Frustrating spins 1 on a polyhedron of 6 triangles and 2 quadrilaterals

All 7 sites have spin s = 1. H = Σ J Sᵢ·Sⱼ over 13 bonds:
J = 3 on 1–2, 1–5, 1–7, 2–3, 3–7, 5–6, 6–7
J = 1 on 2–4, 4–5
J = x on 2–7, 3–4, 4–6, 5–7
As x rises from 0, bound the first point x* at which the ground state's total spin changes.

Bounds are rounded outwards (lower ones down, upper ones up), and the intercepts and slopes of the states' lines are rounded up. Percentages come from the printed bounds.

Write H = A + xB. For x ≤ 0, Lieb–Mattis applies to the sublattices {1,3,4,6} and {2,5,7}, of spins 4×1 = 4 and 3×1 = 3, so S = 1. Let E be the lowest energy with S = 1, and F that of the other 7 sectors. Certified diagonalization (<0.1 s) gives, at x = 0:
S | multiplets | energy ≥ | slope ⟨B⟩ ≤
0 | 36 | −27.678 | 0.913
1 | 91 | −30.336 | 3.543
2 | 105 | −27.067 | 3.372
3 | 84 | −21.783 | 3.365
4 | 49 | −14.346 | 3.448
The 3 sectors left out have energy ≥ −4.581.

Split B into solvable pieces, with S(…) summing spins:
  S₄·S(3,6) ≥ −1×(2 + 1) = −3
  S₇·S(2,5) ≥ −1×(2 + 1) = −3
So B ≥ −3 − 3 = −6. By Weyl, F ≥ −27.678 − 6x while E's state at x = 0 gives E ≤ −30.335 + 3.543x, so x* ≥ 2.657/9.543 ≥ 0.278.

E and F are concave, so they lie above their chords and below their states' lines ⟨A⟩ + x⟨B⟩. The spin holds while one of E's lines is under F's chords, and has changed once one of F's lines is under E's chords. A coarse scan first finds the spin changed at x = 2, so start there.
x = 2: E ≥ −27.06 with line −25.967 − 0.545x, and F ≥ −27.075 (S = 0) with line −24.539 − 1.267x.
  −30.335 + 3.543x minus F's chord is −2.657 at 0 and 3.826 at 2, so x* ≥ 2×2.657/6.483 ≥ 0.81.
  −24.539 − 1.267x minus E's chord is 5.797 at 0 and −0.013 at 2, so x* ≤ 2×5.797/5.81 ≤ 2.00.
x = 1.5: E ≥ −26.914 with line −26.983 + 0.048x, and F ≥ −26.784 (S = 0) with line −26.74 − 0.028x.
  −30.335 + 3.543x minus F's chord is −2.657 at 0 and 1.7635 at 1.5, so x* ≥ 1.5×2.657/4.4205 ≥ 0.90.
  −24.539 − 1.267x minus E's chord is 0.4745 at 1.5 and −0.013 at 2, so x* ≤ 1.5 + 0.5×0.4745/0.4875 ≤ 1.99.
x = 1.2: E ≥ −27.044 with line −28.166 + 0.936x, and F ≥ −26.838 (S = 0) with line −27.268 + 0.359x.
  [0, 1.2] is safe: at worst, at 1.2, −27.042 < −26.838.
  [1.2, 1.5] is safe: at worst, where two of E's lines meet at 1.183/0.888, −26.919 < −26.815.
  −26.983 + 0.048x minus F's chord is −0.127 at 1.5 and 0.188 at 2, so x* ≥ 1.5 + 0.5×0.127/0.315 ≥ 1.70.
x = 1.8: E ≥ −26.968 with line −26.307 − 0.367x, and F ≥ −26.882 (S = 0) with line −25.661 − 0.677x.
  [1.5, 1.8] is safe: at worst, where two of E's lines meet at 0.676/0.415, −26.904 < −26.827.
  −25.967 − 0.545x minus F's chord is −0.066 at 1.8 and 0.018 at 2, so x* ≥ 1.8 + 0.2×0.066/0.084 ≥ 1.957.
  −24.539 − 1.267x minus E's chord is 0.1484 at 1.8 and −0.013 at 2, so x* ≤ 1.8 + 0.2×0.1484/0.1614 ≤ 1.984.
x = 1.97: E ≥ −27.0439 with line −26.0169 − 0.5212x, and F ≥ −27.0376 (S = 0) with line −24.7259 − 1.1734x.
  [1.8, 1.97] is safe: at worst, at 1.97, −27.043 < −27.038.
  −26.0169 − 0.5212x minus F's chord is −0.006064 at 1.97 and 0.0157 at 2, so x* ≥ 1.97 + 0.03×0.006064/0.021764 ≥ 1.9783.
  −24.7259 − 1.1734x minus E's chord is 0.006402 at 1.97 and −0.0127 at 2, so x* ≤ 1.97 + 0.03×0.006402/0.019102 ≤ 1.9801.

So 1.9783 ≤ x* ≤ 1.9801. The width is 0.091% of the lower end, and Weyl's bound reached 14% of that end. To first order in x, S = 0 would cross at (−27.678 + 30.336)/(3.543 − 0.913) ≈ 1.01. Classical spins start to cant near 0.763. Further diagonalization finds a ground state with S = 0 at x = 1.99, 2 and 3; S = 1 at x = 5 and 10.